Gap of an XYZ ferromagnet at its factorizing field on the pyrochlore lattice

Spins ½ sit on the pyrochlore lattice (each site has 6 neighbours). H sums a term h over the bonds: P + (2/3)Q, where P projects on 3|↑↑⟩ − 5|↓↓⟩ and Q on the singlet. Bound the least nonzero level Δ in the limit of large tori.

All bounds are rounded outwards (lower ones down, upper ones up). The percentage width comes from the printed bounds.

In Pauli matrices, h = 5/12 − (79/204)XX′ + (11/204)YY′ + (1/12)ZZ′ − (2/17)(Z + Z′). The two uniform products of |↑⟩ ± (√15/5)|↓⟩ have zero energy, and overlap by 1/4 per site.

Upper bounds. Call one ground state's spin 0 and the orthogonal spin 1. Then h gives 01 the energy 79/102 and 11 the energy 2/17, with amplitude 11/102 for 01 ↔ 10 and −√15/17 for 01 ↔ 11. Waves of a few flips become orthogonal to both ground states on large tori. One flip spread evenly over all sites costs 6 × 15/17 = 90/17. The normalized uniform waves of one flip and two on bonds have the matrix [[90/17,−6√5/17], [−6√5/17,141/17]], whose lowest level gives Δ ≤ 5.10. The best one-flip Bloch wave found gives Δ ≤ 4.44. Bloch waves of all configurations within 1, 2 moves of one flip (16, 96 per cell, 0.06 s) give 4.38, 4.37, and 98.1% of the best one's weight is on single flips. Allowing up to 4 moves gains nothing in the first 3 digits.

Lower bounds come from H² ≥ γH. In H², products of disjoint bonds are ≥ 0, and adjacent ones obey {h,h′} ≥ −c(h + h′), with c set by the worse parity sector of three spins:
on ↓↑↑, ↑↓↑, ↑↑↓, ↓↓↓: h + h′ = [[61,−34,0,−45], [−34,68,−34,0], [0,−34,61,−45], [−45,0,−45,150]]/102, {h,h′} = [[1836,−2074,3181,−4905], [−2074,2312,−2074,3060], [3181,−2074,1836,−4905], [−4905,3060,−4905,11250]]/10404, c = 0.2162 ≤ 0.217
Also (2/3)h ≤ h² ≤ h. So each bond is left with γ = 2/3 − 10 × 0.217 ≈ −1.5, which proves nothing.

Knabe's argument squares the star of bonds at each site, which counts each adjacent pair once and each h² twice. The star of 6 has gap ≥ 0.741. Then each bond is left with γ = 0.741 + 0.741 − 1, and Δ ≥ 0.482.
The triangles of bonds have gap 43/34. Square each instead, correct the count of h², and pay c for the adjacent pairs left over. Then each bond is left with γ = 2 × 43/34 − 1 − 6 × 0.217, and Δ ≥ 0.227.

A semidefinite program instead splits H² − γH, sharing out its nearby products and each P and Q among clusters so that every cluster's operator is ≥ 0:
clusters added | shapes so far | unknown weights | Δ ≥ | seconds
three connected sites | 2 | 4 | 0.574 | 0.03
a site with its neighbours and all their mutual bonds | 3 | 15 | 1.68 | 0.3
loops of 3 and 6 sites | 4 | 20 | 1.98 | 0.4
all connected sets of 4 | 8 | 46 | 1.98 | 0.4
all connected sets of 5 | 18 | 164 | 2.75 | 1
two loops with a common bond, up to 7 sites | 19 | 190 | 3.96 | 1
Without the products of disjoint bonds, the last row would give 1.59.

So 3.96 ≤ Δ ≤ 4.37, a width of 9.4% of the upper bound.